Handy–Bessis bounds for a symmetric top in the potential 30 cos θ − 20 cos⁴θ − cos⁶θ, with M = 2 and K = 2

A symmetric top, whose axis is at an angle θ to a field, has H = J² + V with V = 30 cos θ − 20 cos⁴θ − cos⁶θ. Energies are in units of the rotational constant B, and leave out the constant (A − B)K². The angular momentum is M = 2 about the field and K = 2 about the axis, and J is not truncated. Bound the lowest level of this sector, E₀.

Bounds, including derived ones, are rounded outwards (lower ones down, upper ones up). Widths and widening factors come from the printed numbers, and keep two significant digits.

Let z = cos θ, with a prime for d/dz. The lowest state has no node, so μₜ = ∫zᵗ Gψ dz, with G = (1 + z)², are the moments of a positive measure. For a test function Gh, (H − E)Gh = GR with
  R = (z² − 1)h″ + (6z − 4)h′ + (−z⁶ − 20z⁴ + 30z + 6 − E)h.
At E = E₀, ∫GRψ dz = 0. Taking h = zᵗ gives
  −μₜ₊₆ − 20μₜ₊₄ + 30μₜ₊₁ + [(t + 2)(t + 3) − E]μₜ − 4tμₜ₋₁ − t(t − 1)μₜ₋₂ = 0
With μ₀ = 1, in terms of E, μ₁, μ₂, μ₃, μ₄ and μ₅,
  μ₆ = 6 − E + 30μ₁ − 20μ₄
  μ₇ = −4 + 12μ₁ − Eμ₁ + 30μ₂ − 20μ₅
  μ₈ = −122 + 20E − 608μ₁ + 20μ₂ − Eμ₂ + 30μ₃ + 400μ₄
  μ₉ = 80 − 246μ₁ + 20Eμ₁ − 612μ₂ + 30μ₃ − Eμ₃ + 30μ₄ + 400μ₅

Their Hankel matrix must be positive, also when weighted by 1 − z². For instance,
  μ₄μ₆ − μ₅² = 6μ₄ − Eμ₄ + 30μ₁μ₄ − 20μ₄² − μ₅² ≥ 0
Where that fails, some h has R > 0, which the integral above forbids at E₀. At E = 4.8,
  h = z⁸ − 2z⁷ + z⁶ − 0.3z⁵ + z⁴ − 1.22z³ + 0.84z² − 0.4z + 0.1034
  h′ = 8z⁷ − 14z⁶ + 6z⁵ − 1.5z⁴ + 4z³ − 3.66z² + 1.68z − 0.4
  h″ = 56z⁶ − 84z⁵ + 30z⁴ − 6z³ + 12z² − 7.32z + 1.68
  R = −z¹⁴ + 2z¹³ − 21z¹² + 40.3z¹¹ − 21z¹⁰ + 37.22z⁹ + 24.36z⁸ − 147.6z⁷ + 41.2966z⁶ + 82.64z⁵ − 25.468z⁴ − 15.544z³ + 3.408z² + 0.822z + 0.04408
R is positive for −1 < z < 1, with minimum 0.0067 at z ≈ −0.0840. As h > 0 too, the local energy E + R/h exceeds E, and E₀ > 4.8 (Barta).
At E = 10,
  h = −z⁴ + 6z³ − 8z² + 5z − 1.1
  h′ = −4z³ + 18z² − 16z + 5
  h″ = −12z² + 36z − 16
  R = z¹⁰ − 6z⁹ + 28z⁸ − 125z⁷ + 161.1z⁶ − 130z⁵ + 170z⁴ − 104z³ + 10z² + 5z + 0.4
R is positive for −1 < z < 1, with minimum 0.12 at z ≈ −0.0913. Here h changes sign at z ≈ 0.418. Kept only where h < 0, so that hR < 0, the test function is a trial state of energy below E, so E₀ < 10.
At E = 5.7,
  h = −z⁸ + 3z⁷ − 4z⁶ + 4z⁵ − 4.3z⁴ + 4.5z³ − 3.5z² + 1.7z − 0.38
  h′ = −8z⁷ + 21z⁶ − 24z⁵ + 20z⁴ − 17.2z³ + 13.5z² − 7z + 1.7
  h″ = −56z⁶ + 126z⁵ − 120z⁴ + 80z³ − 51.6z² + 27z − 7
  R = z¹⁴ − 3z¹³ + 24z¹² − 64z¹¹ + 84.3z¹⁰ − 114.5z⁹ + 75.2z⁸ + 73.2z⁷ − 102.82z⁶ + 8.2z⁵ + 26.51z⁴ − 6.85z³ − 1.45z² + 0.31z + 0.086
R is positive for −1 < z < 1, with minimum 0.022 at z ≈ −0.607. Here h changes sign at z ≈ 0.730, so E₀ < 5.7.
The table has the best bounds found as more moments are used, each with an exactly checked h. Diagonalization guides the search for E. The interval's width is relative to the first excitation energy in this sector, E₁ − E₀ ≈ 11.3.

moments up to | matrix size | E₀ | width | seconds
z⁶ | 4 | [−45.3, 22.2] | 6.0 | 0.03
z⁸ | 5 | [−21.8, 17.6] | 3.5 | 0.03
z¹⁰ | 6 | [−7.0, 8.3] | 1.4 | 0.04
z¹² | 7 | [1.9, 6.3] | 0.39 | 0.04
z¹⁴ | 8 | [4.9, 5.62] | 0.064 | 0.05
z¹⁶ | 9 | [5.42, 5.504] | 0.0074 | 0.07
z²⁰ | 11 | [5.48328, 5.48398] | 6.2×10⁻⁵ | 0.09
z²⁴ | 13 | [5.4837423, 5.4837465] | 3.7×10⁻⁷ | 0.1
z²⁸ | 15 | [5.4837449, 5.4837450] | 8.8×10⁻⁹ | 0.2

With moments up to z¹⁴: leaving out the matrix weighted by 1 − z² widens the interval to [−174.7, 6.3], by a factor of 250.

Perturbation theory about the free top multiplies its lowest state by 1 + h₁ + h₂ + …, with
  h₁ = (−730890z + 171030z² + 80570z³ + 118965z⁴ + 1512z⁵ + 3150z⁶)/207900
Its partial sums, of the terms as rounded, compare with the best bounds on E₀ as follows.

order | energy term | sum | (sum − nearer bound)/(E₁ − E₀)
0 and 1 | 12763/693 ≈ 18.417 | 18.417 | 1.1
2 | ≈ −2.259 | 16.158 | 0.94
3 | ≈ −3.763 | 12.395 | 0.61
4 | ≈ −6.768 | 5.627 | 0.013
5 | ≈ −11.664 | −6.037 | −1.0
6 | ≈ −18.674 | −24.711 | −2.7

Let E* be the lowest level for M = 3. With test functions (1 − z)^(1/2) (1 + z)^(5/2) h,
  R = (z² − 1)h″ + (8z − 4)h′ + (−z⁶ − 20z⁴ + 30z + 12 − E)h
  −μₜ₊₆ − 20μₜ₊₄ + 30μₜ₊₁ + [(t + 3)(t + 4) − E]μₜ − 4tμₜ₋₁ − t(t − 1)μₜ₋₂ = 0
  μ₆ = 12 − E + 30μ₁ − 20μ₄
  μ₇ = −4 + 20μ₁ − Eμ₁ + 30μ₂ − 20μ₅
  μ₈ = −242 + 20E − 608μ₁ + 30μ₂ − Eμ₂ + 30μ₃ + 400μ₄
At E = 11,
  h = z⁶ − z⁵ + 0.3z⁴ − 0.3z³ + 0.4z² − 0.2z + 0.08
  h′ = 6z⁵ − 5z⁴ + 1.2z³ − 0.9z² + 0.8z − 0.2
  h″ = 30z⁴ − 20z³ + 3.6z² − 1.8z + 0.8
  R = −z¹² + z¹¹ − 20.3z¹⁰ + 20.3z⁹ − 6.4z⁸ + 36.2z⁷ + 40.92z⁶ − 72z⁵ − 7.1z⁴ + 17.9z³ + 1.6z² − 0.8z + 0.08
R is positive for −1 < z < 1, with minimum 0.033 at z ≈ 0.100. Also h > 0, so E* > 11.
At E = 14.6,
  h = −z⁶ + 3z⁵ − 4z⁴ + 4.4z³ − 4z² + 2.4z − 0.65
  h′ = −6z⁵ + 15z⁴ − 16z³ + 13.2z² − 8z + 2.4
  h″ = −30z⁴ + 60z³ − 48z² + 26.4z − 8
  R = z¹² − 3z¹¹ + 24z¹⁰ − 64.4z⁹ + 84z⁸ − 120.4z⁷ + 95.25z⁶ + 28.2z⁵ − 50.6z⁴ + 4.56z³ + 5.6z² − 0.94z + 0.09
R is positive for −1 < z < 1, with minimum 0.051 at z ≈ 0.0854. Here h changes sign at z ≈ 0.686, so E* < 14.6.
Moments up to z²⁸ put E* in [14.1413666, 14.1413667], and E* − E₀ in [8.6576216, 8.6576218].